A rational local energy for a Hulthén potential with exponential terms

(a) A particle in three dimensions has H = −∇² + V with V = −2/(e^r − 1) − e^(−2r) (ħ²/2m = 1). E₀ is its lowest energy. Bound E₀ by Barta's inequality, with a polynomial factor in the positive function, and by a trial state.
(b) As in (a), with V = −6/(e^r − 1) − e^(−2r).
(c) As in (a), with V = −10/(e^r − 1) − e^(−2r).

Bounds are rounded outwards (lower ones down, upper ones up). Gaps and percentages come from the rounded numbers as printed.

(a) The ground state has no node, so work among s states. On u = rψ, with u(0) = 0, H acts as −u″ + Vu. Put z = 1 − e^(−r) ∈ (0, 1), so that z′ = 1 − z and V = −2/z + 1 + 2z − z².

If u > 0 and U = Hu/u, the energy of any gu is ∫u²(g′² + Ug²), so E₀ ≥ inf U.

Take u = φ = z e^(−5r/8). Then
  u′/φ = 1/z − 13/8
  u″/φ = 169/64 − 9/(4z)
  U = 1/(4z) − 105/64 + 2z − z²
  z(U + 25/64) = 1/4 − 5z/4 + 2z² − z³ = (1 − z)(z − 1/2)² ≥ 0
so E₀ ≥ −25/64 > −0.39063.

Take u = (1 + z/10 − z²/10)φ with φ = z e^(−3r/5). Then
  u′/φ = 1/z − 7/5 − 14z/25 + 9z²/25
  u″/φ = −2/z + 28/25 + 317z/125 − 162z²/125
  U = (−8/25 − 59z/250 + 99z²/250 − 3z³/10 + z⁴/10)/(1 + z/10 − z²/10)
  (10 + z − z²)(U + 29/80) = 17/40 − 799z/400 + 1439z²/400 − 3z³ + z⁴ = (z − 3/4)²[(z − 3/4)² + 351/3200] + (361/3200)(z − 49/76)² ≥ 0
so E₀ ≥ −29/80 = −0.3625.

Upper bound. The mean energy of any trial state is at least E₀. The state u = z e^(−ar) has ⟨zⁿ⁺¹⟩/⟨zⁿ⟩ = (n + 3)/(2a + n + 3), and kinetic energy a(a + 1). So ⟨H⟩ = a(a + 1) − 2(a + 1) + 1 + 6/(2a + 3) − 6/((a + 2)(2a + 3)), which has a minimum near a = 0.604, and a = 3/5 gives E₀ ≤ 24/25 − 16/5 + 1 + 10/7 − 50/91 = −821/2275 < −0.36087.

A more flexible state does better. Take u = (1 + z/16)φ with φ = z e^(−5r/8), so that u′/φ = 1/z − 3/2 − 21z/128. Averaging over the normalized φ², ⟨zⁿ⁺¹⟩/⟨zⁿ⟩ = 4(n + 3)/(4n + 17), so ⟨1/z²⟩ = 117/32, ⟨1/z⟩ = 13/8, ⟨z⟩ = 12/17, ⟨z²⟩ = 64/119, ⟨z³⟩ = 256/595 and ⟨z⁴⟩ = 6144/17255. Then
  norm = ⟨1 + z/8 + z²/256⟩ = 1 + 3/34 + 1/476 = 519/476
  kinetic = ⟨1/z² − 3/z + 123/64 + 63z/128 + 441z²/16384⟩ = 117/32 − 39/8 + 123/64 + 189/544 + 63/4352 = 4635/4352
  potential = ⟨−2/z + 3/4 + 271z/128 − 191z²/256 − 15z³/128 − z⁴/256⟩ = −13/4 + 3/4 + 813/544 − 191/476 − 6/119 − 24/17255 = −805373/552160
and E₀ ≤ (4635/4352 − 805373/552160)/(519/476) < −0.36095.

So −0.36250 ≤ E₀ ≤ −0.36095, a gap of 0.43% of the binding energy. Numerically (uncertified) E₀ ≈ −0.361046. On the same scale the lower bounds −0.39063 and −0.36250 miss it by 8.2% and 0.40%, and the upper bounds −0.36087 and −0.36095 by 0.049% and 0.027%.

(b) Put z = 1 − e^(−r) ∈ (0, 1), so that z′ = 1 − z and V = −6/z + 5 + 2z − z².

Take u = φ = z e^(−41r/16). Then
  u′/φ = 1/z − 57/16
  u″/φ = 3249/256 − 49/(8z)
  U = 1/(8z) − 1969/256 + 2z − z²
  z(U + 8661/1280) = 1/8 − 37z/40 + 2z² − z³ = (z − 3/10)²(111/80 − z) + (1/80)(z − 1/10)² ≥ 0
so E₀ ≥ −8661/1280 > −6.76641.

Take u = (1 + z/20)φ with φ = z e^(−31r/12). Then
  u′/φ = 1/z − 209/60 − 11z/48
  u″/φ = −91/(15z) + 8657/720 + 605z/576
  U = (1/(15z) − 5273/720 + 691z/576 − 9z²/10 − z³/20)/(1 + z/20)
  z(20 + z)(U + 19507/2898) = 4/3 − 22891z/1932 + 237437z²/7728 − 18z³ − z⁴ = (z − 1/4)²[(1 − z)(39/2 + z) + 27943/15456] + (1179/5152)(z − 1/12)² ≥ 0
so E₀ ≥ −19507/2898 > −6.73120.

Upper bound. The state u = z e^(−ar) has ⟨zⁿ⁺¹⟩/⟨zⁿ⟩ = (n + 3)/(2a + n + 3), and kinetic energy a(a + 1). So ⟨H⟩ = a(a + 1) − 6(a + 1) + 5 + 6/(2a + 3) − 6/((a + 2)(2a + 3)), which has a minimum near a = 2.55, and a = 41/16 gives E₀ ≤ 2337/256 − 171/8 + 5 + 48/65 − 768/4745 < −6.66948.

So −6.73120 ≤ E₀ ≤ −6.66948, a gap of 0.93% of the binding energy. Numerically (uncertified) E₀ ≈ −6.669867. On the same scale the lower bounds −6.76641 and −6.73120 miss it by 1.4% and 0.92%, and the upper by 0.0058%.

(c) Put z = 1 − e^(−r) ∈ (0, 1), so that z′ = 1 − z and V = −10/z + 9 + 2z − z².

Take u = φ = z e^(−68r/15). Then
  u′/φ = 1/z − 83/15
  u″/φ = 6889/225 − 151/(15z)
  U = 1/(15z) − 4864/225 + 2z − z²
  z(U + 837/40) = 1/15 − 1247z/1800 + 2z² − z³ = (z − 1/5)²(355/288 − z) + (529/1440)(z − 5/23)² ≥ 0
so E₀ ≥ −837/40 = −20.925.

Take u = (1 + z/16 − 3z²/80)φ with φ = z e^(−73r/16). Then
  u′/φ = 1/z − 87/16 − 669z/1280 + 363z²/1280
  u″/φ = −10/z + 37377/1280 + 87669z/20480 − 43923z²/20480
  U = (−26657/1280 − 27509z/20480 + 19091z²/20480 − 11z³/80 + 3z⁴/80)/(1 + z/16 − 3z²/80)
  (80 + 5z − 3z²)(U + 2083/100) = 27/80 − 4233z/1280 + 77339z²/6400 − 11z³ + 3z⁴ = 3(z² − 11z/6 + 1/3)² + 1/240 + 1381z/3840 + 17z²/19200 ≥ 0
so E₀ ≥ −2083/100 = −20.83.

Upper bound. The state u = z e^(−ar) has ⟨zⁿ⁺¹⟩/⟨zⁿ⟩ = (n + 3)/(2a + n + 3), and kinetic energy a(a + 1). So ⟨H⟩ = a(a + 1) − 10(a + 1) + 9 + 6/(2a + 3) − 6/((a + 2)(2a + 3)), which has a minimum near a = 4.53, and a = 68/15 gives E₀ ≤ 5644/225 − 166/3 + 9 + 90/181 − 675/8869 < −20.82775.

So −20.83000 ≤ E₀ ≤ −20.82775, a gap of 0.011% of the binding energy. Numerically (uncertified) E₀ ≈ −20.827913. On the same scale the lower bounds −20.92500 and −20.83000 miss it by 0.47% and 0.010%, and the upper by 0.00078%.